Two coupled potential curves

(a) A particle on the line with two internal states has H = −d²/dx² + [[V₁, C], [C, V₂]] (ħ²/2m = 1), with V₁ = 4x², V₂ = x² − 4x and C = 2. Enclose its lowest energy E₀.
(b) As in (a), with C = 3.
(c) As in (a), with C = 5.

Bounds are rounded outwards (lower ones down, upper ones up). Gaps and percentages come from the rounded numbers as printed.

(a) Each channel obeys −d²/dx² ≥ W′ − W² with a W of its own. So with Uᵢ = Vᵢ + Wᵢ′ − Wᵢ², H ≥ E if U₁ > E and (U₁ − E)(U₂ − E) ≥ C² everywhere.

The uncoupled oscillators' W₁ = 2x and W₂ = x − 2 give the constants 2 and −3, so E₀ ≥ −1/2 − √((5/2)² + 4) = −1/2 − √41/2 > −3.702.

Take W₁ = W₂ = 3x/4 − 11/8, and E = −7/2. Then
  U₁ − E = 55x²/16 + 33x/16 + 151/64 = (55/16)(x + 3/10)² + 41/20
  U₂ − E = 7x²/16 − 31x/16 + 151/64
  (U₁ − E)(U₂ − E) − C² = 385x⁴/256 − 737x³/128 + 2635x²/512 + 151x/512 + 6417/4096 = (x − 2)²[(385/256)(x + 3/35)² + 2637/17920] + (1/256)(x − 53/4)² + 127/512
so E₀ ≥ −7/2 = −3.5.

Upper bound. Put exp(−a(x − bᵢ)²/2) in channel i, with overlap exp(−a(b₁ − b₂)²/4). For a = 1, b₁ = 1 and b₂ = 9/5, the channels' energies are 1/2 + 2 + 4 = 13/2 and 1/2 + 1/2 − 99/25 = −74/25, and their coupling is 2e^(−4/25). So E₀ ≤ 177/100 − √((473/100)² + 4e^(−8/25)) < −3.257.

So −3.500 ≤ E₀ ≤ −3.257, a gap of 26% of the height above the lower adiabatic curve's minimum (0.938). Numerically (uncertified) E₀ ≈ −3.2666. On the same scale the lower bounds −3.702 and −3.500 miss it by 46% and 25%, and the upper by 1.0%.

(b) The uncoupled oscillators' W₁ = 2x and W₂ = x − 2 give the constants 2 and −3, so E₀ ≥ −1/2 − √((5/2)² + 9) = −1/2 − √61/2 > −4.406.

Take W₁ = W₂ = 2x/3 − 7/6, and E = −23/6. Then
  U₁ − E = 32x²/9 + 14x/9 + 113/36 = (32/9)(x + 7/32)² + 95/32
  U₂ − E = 5x²/9 − 22x/9 + 113/36
  (U₁ − E)(U₂ − E) − C² = 160x⁴/81 − 634x³/81 + 983x²/108 − 226x/81 + 1105/1296 = (160/81)(x² − 317x/160 + 1/4)² + (5/21)(x − 7/4)² + 137x²/1120
so E₀ ≥ −23/6 > −3.834.

For a = 1, b₁ = 1 and b₂ = 7/4, the channels' energies are 1/2 + 2 + 4 = 13/2 and 1/2 + 1/2 − 63/16 = −47/16, and their coupling is 3e^(−9/64). So E₀ ≤ 57/32 − √((151/32)² + 9e^(−9/32)) < −3.609.

So −3.834 ≤ E₀ ≤ −3.609, a gap of 26% of the height above the lower adiabatic curve's minimum (0.858). Numerically (uncertified) E₀ ≈ −3.6179. On the same scale the lower bounds −4.406 and −3.834 miss it by 92% and 25%, and the upper by 1.0%.

(c) The uncoupled oscillators' W₁ = 2x and W₂ = x − 2 give the constants 2 and −3, so E₀ ≥ −1/2 − √((5/2)² + 25) = −1/2 − 5√5/2 > −6.091.

Take W₁ = 17x/12 − 11/12 and W₂ = 3x/4 − 1, and E = −39/8. Then
  U₁ − E = 287x²/144 + 187x/72 + 785/144 = (287/144)(x + 187/287)² + 31721/6888
  U₂ − E = 7x²/16 − 5x/2 + 37/8
  (U₁ − E)(U₂ − E) − C² = 2009x⁴/2304 − 1477x³/384 + 11773x²/2304 − 931x/576 + 245/1152 = (2009/2304)(x² − 633x/287 + 2/5)² + (8/387)(x − 301/160)² + 95111x²/634680
so E₀ ≥ −39/8 = −4.875.

For a = 1, b₁ = 2/3 and b₂ = 4/3, the channels' energies are 1/2 + 2 + 16/9 = 77/18 and 1/2 + 1/2 − 32/9 = −23/9, and their coupling is 5e^(−1/9). So E₀ ≤ 31/36 − √((41/12)² + 25e^(−2/9)) < −4.768.

So −4.875 ≤ E₀ ≤ −4.768, a gap of 13% of the height above the lower adiabatic curve's minimum (0.821). Numerically (uncertified) E₀ ≈ −4.7960. On the same scale the lower bounds −6.091 and −4.875 miss it by 158% and 9.6%, and the upper by 3.4%.